Second-order bounds on the dipole moment μ_z of bromochlorofluoromethane

Bromochlorofluoromethane, CHBrClF, has the SMILES FC(Cl)Br, whose order numbers its heavy atoms. The conformer taken has these (x, y, z) in Å: F1 (0.50, −1.29, 0.23), C2 (−0.09, −0.10, 0.06), Cl3 (0.40, 1.01, 1.32), Br4 (0.38, 0.60, −1.68), H on C2 (−1.18, −0.22, 0.08). Ĥ is the Coulomb Hamiltonian of 8 electrons (60 more are frozen) in 7 orbitals: 31a² 32a² 33a² 34a² of Hartree–Fock (RHF) in cc-pVDZ, and the span of their 3 most occupied MP2 natural virtuals. Its rounded integrals define a finite-basis problem, not the continuum one. Energies are in Eh, with totals counted from E(RHF) = −3169.759 Eh. The Fock levels are 31a −0.493 (86% on Cl3), 32a −0.467 (63% on Cl3), 33a −0.436 (94% on Br4), 34a −0.426 (83% on Br4), 35a 0.331, 36a 0.748 and 37a 0.752. Percentages are uncertified weights of orbitals on atoms and, below, of vectors in excitations i → a of the RHF determinant (only the largest are listed).

ψ is the lowest of 490 ¹A states (in C₁), and A is the dipole moment μ_z, Σqz over all charges q, about the centre of nuclear charge (in D). Operators are projected on these states. Enclose ⟨A⟩ in ψ with a width quadratic in the error of the trial states φ: configuration interaction truncated by excitation rank. A sharp floor under the second level may be used. Bounds are rounded outwards. Widths are taken from the printed bounds; other table entries, intermediate steps and diagnostics use unrounded values.

As exceptions, shares of the width and ratios quoted in the text come from the printed numbers. The bound s on the sine of φ's angle to ψ is rounded up.

The one-electron matrix of A has the rounded eigenvalues −8.39, −5.79, 4.28, 4.57, 5.1, 6.19, 6.42, and the frozen electrons add 6.78. Filling the unrounded ones from either end with 4 pairs gives A₋ = −3.9 ≤ A ≤ A₊ = 51.4. The second ¹A level (85% 34a → 35a), rounded down, is β = 0.425. A verified Cholesky factorization of Ĥ − β plus a rank-one term proves that only ψ lies below it (this step needs the whole matrix, and is not timed below). Let E and a be the means in φ, r = (Ĥ − E)φ, σ = ‖r‖ and f = (A − a)φ. By Temple and Eckart, the sine of φ's angle to ψ is at most s = σ/√(σ² + (β − E)²).

For x ⊥ φ, subtracting [Ĥ, |x⟩⟨φ| − |φ⟩⟨x|] from A leaves ⟨A⟩ unchanged since ψ is an eigenstate (the hypervirial theorem). In φ, the mean becomes a′ = a − 2⟨r, x⟩ and the spread ρ = ‖f − Kx‖, where K is Ĥ − E projected off φ. Splitting ψ along and across φ then puts ⟨A⟩ between a′ ∓ 2sρ + s²(A∓ − a′ ∓ 2σ‖x‖), and solving Kx ≈ f removes the term linear in s.

CISDT has E = −0.0296 and σ = 0.02607, so s = 0.02607/√(0.02607² + 0.4546²) ≈ 0.0573. It has a = 0.059, ‖f‖ = 3.686 and ⟨r, f⟩ = −1.07×10⁻⁵. On f, K has mean 0.67434 and root mean square 0.69384, so the best multiple is x = (0.67434/0.69384²) f = 1.40 f, with ρ = 3.686×√(1 − (0.67434/0.69384)²) ≈ 0.868. With x minimizing ρ among m vectors f, Kf, …:
m | ms | ρ | ‖x‖ | a′ | 2sρ | lower | upper
0 | – | 3.69 | 0 | 0.059 | 0.422 | −0.4 | 0.7
1 | 0.7 | 0.868 | 5.16 | 0.059 | 0.0994 | −0.06 | 0.33
2 | 2 | 0.475 | 5.54 | 0.061 | 0.0544 | −0.01 | 0.29
4 | 3 | 0.0651 | 5.76 | 0.059 | 0.00746 | 0.03 | 0.24
8 | 5 | 0.00447 | 5.77 | 0.060 | 0.000511 | 0.04 | 0.23
16 | 7 | 9.19×10⁻⁵ | 5.77 | 0.060 | 1.05×10⁻⁵ | 0.04 | 0.23

At m = 4 the bounds are 0.059 − 0.00746 − 0.00328×(3.96 + 0.30) and 0.059 + 0.00746 + 0.00328×(51.34 + 0.30). The two terms in ρ are then 7.1% of the width, against 77% at m = 0. The last x is 77% 32a → 35a, 7.9% 31a → 35a and 5.1% 34a → 35a, and its largest contributions to a′ − a are 0.00027 (32a² 33a 34a → 35a² 36a 37a), 9.7×10⁻⁵ (32a² 34a² → 35a² 36a²) and 9.7×10⁻⁵ (32a² 33a² → 35a² 37a²).

Diagonalization gives 0.05970, from which these errors are counted. Each row uses the first m within 15% of its best width, and the last column divides its width by 0.0433, the distance from RHF's 0.0164 to the uncertified true 0.0597 (A₋ or A₊ marks a bound no better than that):
φ | dimension | σ | s | error of a | of the last a′ | width at m = 0 | m used | lower | upper | relative width
RHF | 1 | 0.231 | 0.478 | −0.043 | −0.015 | 20 | 2 | −3 | 13 | 370
CISD | 91 | 0.0261 | 0.0575 | −0.00010 | −0.00019 | 1.1 | 4 | 0.03 | 0.24 | 4.8
CISDT | 255 | 0.0261 | 0.0573 | −0.0011 | −0.00018 | 1.1 | 4 | 0.03 | 0.24 | 4.8
CISDTQ | 420 | 0.000738 | 0.00163 | 5.5×10⁻⁶ | −5.0×10⁻⁷ | 0.025 | 16 | 0.05968 | 0.05984 | 0.0037

From CISD to CISDTQ, s falls 35-fold, the plain width 44-fold and the corrected one 1300-fold. The RHF value, 0.01637002, is first excluded by CISD, and CISDTQ proves that correlation in this space raises ⟨A⟩ by 0.04330 to 0.04347 D. ⟨A⟩ is positive, as CISD is the first to prove. Of the uncertified shift, 0.0433, changes of occupation (chiefly 33a −0.016, 34a −0.014, 35a +0.009, 36a +0.013 and 37a +0.013) supply 0.0763. The other −0.0330 is off-diagonal, A_pq times the density matrix, with its largest terms from 31a–34a (2×2.92×(−0.00373) ≈ −0.022), 32a–35a (2×2.21×0.00477 ≈ 0.021) and 32a–34a (2×2.60×(−0.00378) ≈ −0.020).

Changing C2–Cl3 from 1.75 Å (moving its two sides rigidly), with new orbitals, CISDTQ gives:
C2–Cl3 | RHF | range | s | m | ρ | a′ | lower | upper
1.50 Å | 0.824 | [−4.8, 45.8] | 0.0032 | 16 | 9.9×10⁻⁵ | 0.91271 | 0.91264 | 0.91317
2.40 Å | −2.556 | [−51.5, 8.4] | 0.020 | 8 | 0.021 | −2.658 | −2.678 | −2.653
2.80 Å | −4.273 | [−49.8, 11.8] | 0.093 | 8 | 0.027 | −3.07 | −3.49 | −2.93

So ⟨A⟩ falls at each step from 1.50 Å to 2.80 Å, and it has opposite signs at 1.75 Å and 2.40 Å.